A particle in a polyiamond of 33 triangles

·· ·· ▲A ▼B ▲C ·· ·· ··
▼D ▲E ▼F ▲G ▼H ▲I ·· ··
▲J ▼K ▲L ▼M ▲N ▼O ▲P ▼Q
▼R ▲S ▼T ▲U ▼V ▲W ▼X ▲Y
▲Z ▼a ▲b ▼c ▲d ▼e ▲f ▼g

These equilateral triangles of side 1 are joined along their common edges. Bound the lowest eigenvalue λ₁ of the continuum −∇² with hard walls. Where is the particle?

Bounds are rounded outwards (lower ones down, upper ones up), and the tabulated levels μ are rounded down. Gaps come from the printed bounds.

The area is 33√3/4, so Faber–Krahn gives λ₁ ≥ 1.271. Along the three lattice directions, chord lengths ℓ are at most (5, 5, 4) in M; (5, 4, 4) in L, N, O, T and V; (4, 4, 4) in K, U and c. Each chord costs at least π²/ℓ², |∇ψ|² is 2/3 of the three squared derivatives' sum, and no triangle, listed or not, has a smaller Σ1/ℓ² than the first, so λ₁ ≥ (2π²/3)(1/25 + 1/25 + 1/16) ≥ 0.9376.

Crouzeix–Raviart functions are linear on each triangle and match only at edge midpoints. Their lowest level μ obeys μu = 16u − 4s, where s sums u over the other edges of an edge's two triangles. By Collatz–Wielandt, the largest s/u for any positive u on the 41 inner edges bounds μ from below:

edge | u | s | s/u ≤
AB | 13 | 34 + 12 = 46 | 3.539
AF | 34 | 13 + 49 + 62 = 124 | 3.648
BC | 12 | 13 + 30 = 43 | 3.584
CH | 30 | 12 + 59 + 38 = 109 | 3.634
DE | 29 | 49 + 54 = 103 | 3.552
EF | 49 | 34 + 29 + 54 + 62 = 179 | 3.654
EK | 54 | 29 + 49 + 42 + 77 = 197 | 3.649
FG | 62 | 34 + 49 + 59 + 86 = 228 | 3.678
GH | 59 | 30 + 62 + 86 + 38 = 216 | 3.662
GM | 86 | 62 + 59 + 96 + 99 = 316 | 3.675
HI | 38 | 30 + 59 + 49 = 138 | 3.632
IO | 49 | 38 + 83 + 58 = 179 | 3.654
JK | 42 | 54 + 22 + 77 = 153 | 3.643
JR | 22 | 42 + 37 = 79 | 3.591
KL | 77 | 54 + 42 + 96 + 90 = 282 | 3.663
LM | 96 | 86 + 77 + 90 + 99 = 352 | 3.667
LT | 90 | 77 + 96 + 70 + 88 = 331 | 3.678
MN | 99 | 86 + 96 + 83 + 98 = 363 | 3.667
NO | 83 | 49 + 99 + 98 + 58 = 304 | 3.663
NV | 98 | 99 + 83 + 93 + 85 = 360 | 3.674
OP | 58 | 49 + 83 + 30 + 51 = 213 | 3.673
PQ | 30 | 58 + 51 = 109 | 3.634
PX | 51 | 58 + 30 + 63 + 35 = 186 | 3.648
RS | 37 | 22 + 70 + 42 = 134 | 3.622
ST | 70 | 90 + 37 + 42 + 88 = 257 | 3.672
Sa | 42 | 37 + 70 + 19 + 27 = 153 | 3.643
TU | 88 | 90 + 70 + 93 + 70 = 323 | 3.671
UV | 93 | 98 + 88 + 70 + 85 = 341 | 3.667
Uc | 70 | 88 + 93 + 37 + 39 = 257 | 3.672
VW | 85 | 98 + 93 + 63 + 58 = 312 | 3.671
WX | 63 | 51 + 85 + 58 + 35 = 229 | 3.635
We | 58 | 85 + 63 + 35 + 29 = 212 | 3.656
XY | 35 | 51 + 63 + 13 = 127 | 3.629
Yg | 13 | 35 + 12 = 47 | 3.616
Za | 19 | 42 + 27 = 69 | 3.632
ab | 27 | 42 + 19 + 37 = 98 | 3.630
bc | 37 | 70 + 27 + 39 = 136 | 3.676
cd | 39 | 70 + 37 + 35 = 142 | 3.642
de | 35 | 58 + 39 + 29 = 126 | 3.600
ef | 29 | 58 + 35 + 12 = 105 | 3.621
fg | 12 | 13 + 29 = 42 | 3.500

So μ ≥ 16 − 4×331/90 = 58/45, from LT. Liu's bound 1/λ₁ ≤ 1/μ + (0.1893h)² allows for what such functions miss on triangles of side h. With h = 1 it gives λ₁ ≥ 1.231. From above, take a continuous piecewise linear ψ with these values on the lattice with h = 1/2, where dots lie on the wall:

             ·   ·   ·
           ·   3   3   ·
 ·   ·   ·   5   7   5   ·
   ·   3   8  11  11   7   ·
     ·   8  14  16  14   8   ·   ·   ·
   ·   7  14  18  19  15   9   3   ·
 ·   5  12  17  20  19  14   8   ·
   ·   7  13  17  18  16  11   5   ·
     ·   7  12  14  13  11   7   3   ·
   ·   2   5   7   8   7   5   3   ·
 ·   ·   ·   ·   ·   ·   ·   ·   ·

With Σψ² = 6176 and Σψψ′ = 16819 over neighbouring pairs, λ₁ ≤ 32(18528 − 16819)/(18528 + 16819) ≤ 1.548. On finer meshes, the same two methods give:

h | edges | μ | lower | upper | gap/upper | time
1/2 | 181 | 1.4356 | 1.417 | 1.540 | 8.0% | 20 ms
1/4 | 758 | 1.462 | 1.457 | 1.496 | 2.6% | 40 ms
1/8 | 3100 | 1.4714 | 1.470 | 1.482 | 0.81% | 90 ms
1/16 | 12536 | 1.47445 | 1.4741 | 1.4779 | 0.26% | 1.1 s (also bounding λ₂ to λ₅)

Given λ₂ ≥ 3.32 from the last mesh, Lehmann–Goerisch with 2469 quartic functions narrows this to 1.4759683 ≤ λ₁ ≤ 1.4759781.

From the largest down, the probabilities in the best trial state, and in brackets those of the Crouzeix–Raviart eigenvector at h = 1 (both uncertified), are M 10.1% (9.8%), N 10.1% (9.8%), V 9.9% (9.4%), L 8.9% (8.6%), U 8.6% (7.9%), T 8.2% (7.7%), G 5.4% (5.4%), W 5.3% (5.2%), O 4.2% (4.6%), K 3.5% (3.8%), c 3.1% (2.9%), S 2.8% (2.9%) and the other 21 together 19.9% (22.0%).